Bounds on ground-state correlations in the Kondo lattice model on the triangular tube at n = 1

Spin-½ electrons move on an infinite one-dimensional lattice with sites A, B and C in each cell. Each site i also has a localized spin ½, labelled i′. Each cell's bonds, with the far end's cell offset in brackets, are of two types:
  α (legs): A–A(1), B–B(1), C–C(1), with t = 1
  β (rungs): A–B, A–C, B–C, with t = 0.7
Each site has four bonds.

  H = −Σ_bonds t T_ij + Σ_sites J_K S_i·S_i′,

with T_ij = Σ_σ (c†_iσ c_jσ + h.c.), n_i = n_i↑ + n_i↓ and S_i the spin at i. Here J_K = −4. There is n = 1 electron per site, and e is the ground-state energy per site. What can be proved about ⟨S(A0)·S(A0′)⟩ and ⟨d(A0)⟩, with d_i = n_i↑ n_i↓, and about other local means, in any ground state averaged over the translations and point symmetries of H? Sites are named by position, so B1 is site B of cell 1.

Bounds and proved ranges are rounded outwards (lower ends down, upper ends up), and a tiny safety margin can shift even round values. Percentages and ratios come from the printed numbers.

Averaging also over spin rotations changes none of the means bounded here. The state's expectation values (moments) have the given density, and obey four more kinds of constraint. Minimizing and maximizing a mean over all symmetric moments that do so is a semidefinite program, whose dual certifies the range.

Positivity: ⟨O†O⟩ ≥ 0 for every O on one bond, and for all linear combinations of the following. Operators are taken from windows: those of radius 0 to 2, counted in bonds, around the site A0 hold 1, 5 and 11 sites. The largest supplies c_i; {b_i, S_i′ c_i}. That of radius 1 supplies S_i; {n_i, n_i², S_i S_i′}; c_i c_i; c†_i c_j; c_i c_j; ñ_i c_j; S_i c_j; c†_i c_j c_j; S_i S_j; S_i c_l. Here a pair i, j is a bond; l is two bonds from i; ñ_i = n_i − 1; b_iσ = (2n_i,−σ − 1)c_iσ. Adjoints and all spin components are included, and an index may be primed. These involve 815 moments and give e ≥ −1.969.

Energy: a ground state lies below every trial state. Uncorrelated sites, filled at random so as to minimize just the on-site terms, have energy −1. A Fermi sea among frozen local spins (hardly any net spin) gives e ≤ −1.802. Matrix-product states of bond dimension 16, 40 and 100 give e ≤ −1.678, −1.785 and −1.818. So the moments' energy is held below −1.818.

Stationarity: ⟨[H, O]⟩ = 0 for every number-conserving O. A search among O of low degree gave 22 independent equations with no new moments, raising the bound to −1.967.

Stability: the state is a ground state of H − μN for some chemical potential μ, so ⟨O†[H − μN, O]⟩ ≥ 0. This is imposed for linear combinations of one-site operators from the window of radius 1. Since μ is unknown, they have to conserve N. For Hermitian O it is the sum rule ⟨[O, [H, O]]⟩ ≥ 0, and with X_ij = Σ_σ (c†_iσ c_jσ + h.c.) n_i,−σ:
  O = n(A0) gives 1.4⟨T(A0,B0)⟩ + 2⟨T(A0,A1)⟩ ≥ 0;
  O = d(A0) gives 1.4⟨X(A0,B0)⟩ + 2⟨X(A0,A1)⟩ ≥ 0;
  O = Sᶻ(A0) gives (8/3)⟨S(A0)·S(A0′)⟩ + 0.35⟨T(A0,B0)⟩ + 0.5⟨T(A0,A1)⟩ ≥ 0.

The table has the proved ranges as constraints are added, and then as some are weakened again.
constraints | ⟨S(A0)·S(A0′)⟩ | ⟨d(A0)⟩ | seconds
single bonds and energy | −0.282 to 0.245 | 0.010 to 0.463 | 0.1
positivity and energy | 0.086 to 0.213 | 0.072 to 0.289 | 5
+ stationarity | 0.092 to 0.187 | 0.113 to 0.269 | 4
+ stability | 0.094 to 0.187 | 0.113 to 0.269 | 5
all four, with the mean-field ceiling −1.802 | 0.090 to 0.189 | 0.110 to 0.274 | 4
no energy ceiling | −0.001 to 0.250 | 0.000 to 0.501 | 3
no energy ceiling and no stability | −0.699 to 0.250 | 0.000 to 0.501 | 4
For ⟨S(A0)·S(A0′)⟩, stationarity narrows the range by 25%, and stability then narrows it by 2.1%. With no ceiling it is 2.7 times as wide, and there stability cuts 74% of the range. For ⟨d(A0)⟩, stationarity narrows the range by 28%. With no ceiling it is 3.2 times as wide.

With all constraints, the proved ranges are these, beside uncertified values.
mean | bonds apart | proved range | best trial state | mean field
⟨d(A0)⟩ | 0 | 0.113 to 0.269 | 0.151 | 0.149
⟨T(A0,A1)⟩ | 1 | 0.564 to 1.213 | 0.916 | 0.911
⟨T(A0,B0)⟩ | 1 | 0.040 to 0.868 | 0.349 | 0.364
⟨T(A0,A2)⟩ | 2 | −0.532 to 0.631 | 0.001 | 0.000
⟨T(B0,A1)⟩ | 2 | −0.300 to 0.122 | −0.029 | −0.031
⟨S(A0)·S(A0′)⟩ | 0 | 0.094 to 0.187 | 0.164 | 0.159
⟨S(A0)·S(B0)⟩ | 1 | −0.192 to 0.128 | −0.049 | −0.062
⟨S(A0)·S(A1)⟩ | 1 | −0.309 to 0.055 | −0.184 | −0.179
⟨S(A0′)·S(A1′)⟩ | 1 | −0.478 to 0.247 | −0.272 | −0.250
⟨S(A0′)·S(B0′)⟩ | 1 | −0.251 to 0.250 | −0.091 | −0.125
⟨S(A0)·S(A2)⟩ | 2 | −0.331 to 0.170 | 0.092 | 0.102
⟨S(B0′)·S(A1′)⟩ | 2 | −0.489 to 0.250 | 0.085 | 0.125
⟨n(A0) n(A1)⟩ | 1 | 0.661 to 1.135 | 0.901 | 0.896
⟨n(A0) n(B0)⟩ | 1 | 0.811 to 1.214 | 0.978 | 0.978
⟨n(B0) n(A1)⟩ | 2 | 0.685 to 1.293 | 0.994 | 0.996
⟨n(A0) n(A2)⟩ | 2 | 0.586 to 1.399 | 0.994 | 0.997

The sign of the spin correlation is ferromagnetic for ⟨S(A0)·S(A0′)⟩, and left open for ⟨S(A0)·S(B0)⟩, ⟨S(A0)·S(A1)⟩, ⟨S(A0′)·S(A1′)⟩, ⟨S(A0′)·S(B0′)⟩, ⟨S(A0)·S(A2)⟩ and ⟨S(B0′)·S(A1′)⟩. The ranges exclude none of the mean-field values. The energy itself is known to 18% of the 0.818 gained over the uncorrelated sites: −1.967 ≤ e ≤ −1.818.